Zero-point isotope shift between ¹³³Cs⁷⁹Br and ¹³³Cs⁸¹Br

The ¹Σ⁺ state of ¹³³Cs⁷⁹Br, not rotating, is modelled in cm⁻¹ on the whole line by

H = −0.411942 d²/dx² + V, V = 12350y² + 300y³ + 1000y⁴ − 600y⁵, y = 1 − e⁻ˣ < 1.

Here x = 1.1(r − 3.139) for a bond length r in Å, and the reduced mass 49.516 u gives the kinetic coefficient K = 0.411942. V was fitted to CCSD(T)/def2-TZVPP energies from 2.87 to 3.50 Å (rms error 0.7 cm⁻¹ about its unrounded minimum) and made to keep a single well outside that range; the rounded numbers define H.

For ¹³³Cs⁸¹Br (reduced mass 50.2952 u) V is the same and K = 0.40556. With E(K) the lowest eigenvalue, bound Δ = E(0.411942) − E(0.40556), and the rms spread of r in ¹³³Cs⁷⁹Br. All claims are about this model, not about experiment.

Bounds, including derived ones and any figure marked "at least", are rounded outwards (lower ones down, upper ones up). Percentages of Δ come from the printed bounds, and ⟨V⟩ is the printed upper bound less the kinetic energy.

Sturm's theorem gives V ≥ 12336(y + 4×10⁻⁵)² − 0.012, a Morse curve, so at each K used below

E(K) ≥ 1.00004√(12336K) − K/4 − 0.012.

This is 71.1740 for ¹³³Cs⁷⁹Br and 70.6212 for ¹³³Cs⁸¹Br. The state exp(−px − be⁻ˣ) has kinetic energy Kp/2. For ¹³³Cs⁷⁹Br, p = 172.82 and b = 173.3 give 35.5959082 and ⟨V⟩ ≈ 35.6551097, so E ≤ 71.2510179, with energy variance 0.01266. For ¹³³Cs⁸¹Br, p = 174.12 and b = 174.6 give 35.3080536 and ⟨V⟩ ≈ 35.3894643, so E ≤ 70.6975179, with energy variance 0.01166. From V ≥ 12300y², the next levels are at least 212.6 and 210.9. Temple's inequality subtracts 0.01266/141.35 and 0.01166/140.20, leaving the lower bounds 71.2509282 and 70.6974346.

Subtracting gives 0.47 ≤ Δ ≤ 0.63 with the Morse bound. But H is linear in K, so E(K) is concave, and the slope Δ/0.006382 lies between those of chords reaching a distance h further out on either side, to fictitious masses. Errors in E are then multiplied by 0.006382/h, while curvature costs more as h grows. With h = 0.06, the Morse formula gives E(0.471942) ≥ 76.1742 and E(0.34556) ≥ 65.1945, so

(76.1742 − 71.2510179)/0.06 ≤ Δ/0.006382 ≤ (70.6975179 − 65.1945)/0.06, or 0.523 ≤ Δ ≤ 0.586.

The table repeats this with three grades of bound on E, each also calculated at the fictitious masses. The last multiplies the trial state by a sextic in y (6 ms per mass), which gives [71.2509857, 71.2509858] and [70.6974876, 70.6974877] for the two real ones.

Δ from | Morse | Temple | Temple, 7 functions
subtraction | [0.47, 0.63] | [0.55341, 0.55359] | [0.5534980, 0.5534982]
h = 0.2 | [0.49, 0.66] | [0.49, 0.65] | [0.49, 0.65]
h = 0.06 | [0.523, 0.586] | [0.532, 0.578] | [0.532, 0.578]
h = 0.02 | [0.519, 0.587] | [0.544, 0.563] | [0.544, 0.563]
h = 0.004 | [0.42, 0.68] | [0.5498, 0.5572] | [0.5500, 0.5571]
h = 0.0008 | [−0.1, 1.2] | [0.5503, 0.5567] | [0.5510, 0.5560]

With the Morse bound, chords at h = 0.06 narrow the width from 29% of Δ to 11%. With Temple's, subtraction (0.033% of Δ) beats the best chords (1.2%, at h = 0.0008). With 7 functions, subtraction (3.6×10⁻⁵% of Δ) beats the best chords (0.90%, at h = 0.0008). The table's best ends give 0.5534980 ≤ Δ ≤ 0.5534982 cm⁻¹. The harmonic rule √12350·(√0.411942 − √0.40556) = 0.554669 is too high by at least 0.0011; less the Morse term 0.006382/4 it is 0.553074, too low by at least 0.00042.

The slope dE/dK is ⟨−d²/dx²⟩. Chords to K = 0.411942 ± 0.0004, with 11 functions, put it between 86.369 and 86.412, so Heisenberg's inequality gives Var x ≥ 1/(4·86.412). In the other direction, the sum rule Σₙ(Eₙ − E₀)|x₀ₙ|² = 0.411942 gives Var x ≤ 0.411942/(E₁ − E₀). From V ≥ 12360(y + 0.0002)² − 1, E₂ ≥ 353, and Lehmann's method with 10 functions proves E₁ − E₀ ≥ 141.957. Dividing by the scale 1.1 Å⁻¹, the rms spread of r in ¹³³Cs⁷⁹Br lies in [4.8897, 4.8972] pm. A grid solution has 4.8938 pm, with 0.28% of the sum rule beyond n = 1 (both uncertified). The harmonic value 4.88523 pm is too low by at least 0.0044 pm.

Gaps and ratios use the printed bounds unless stated. Intermediate decimals and uncertified values are each rounded from full precision.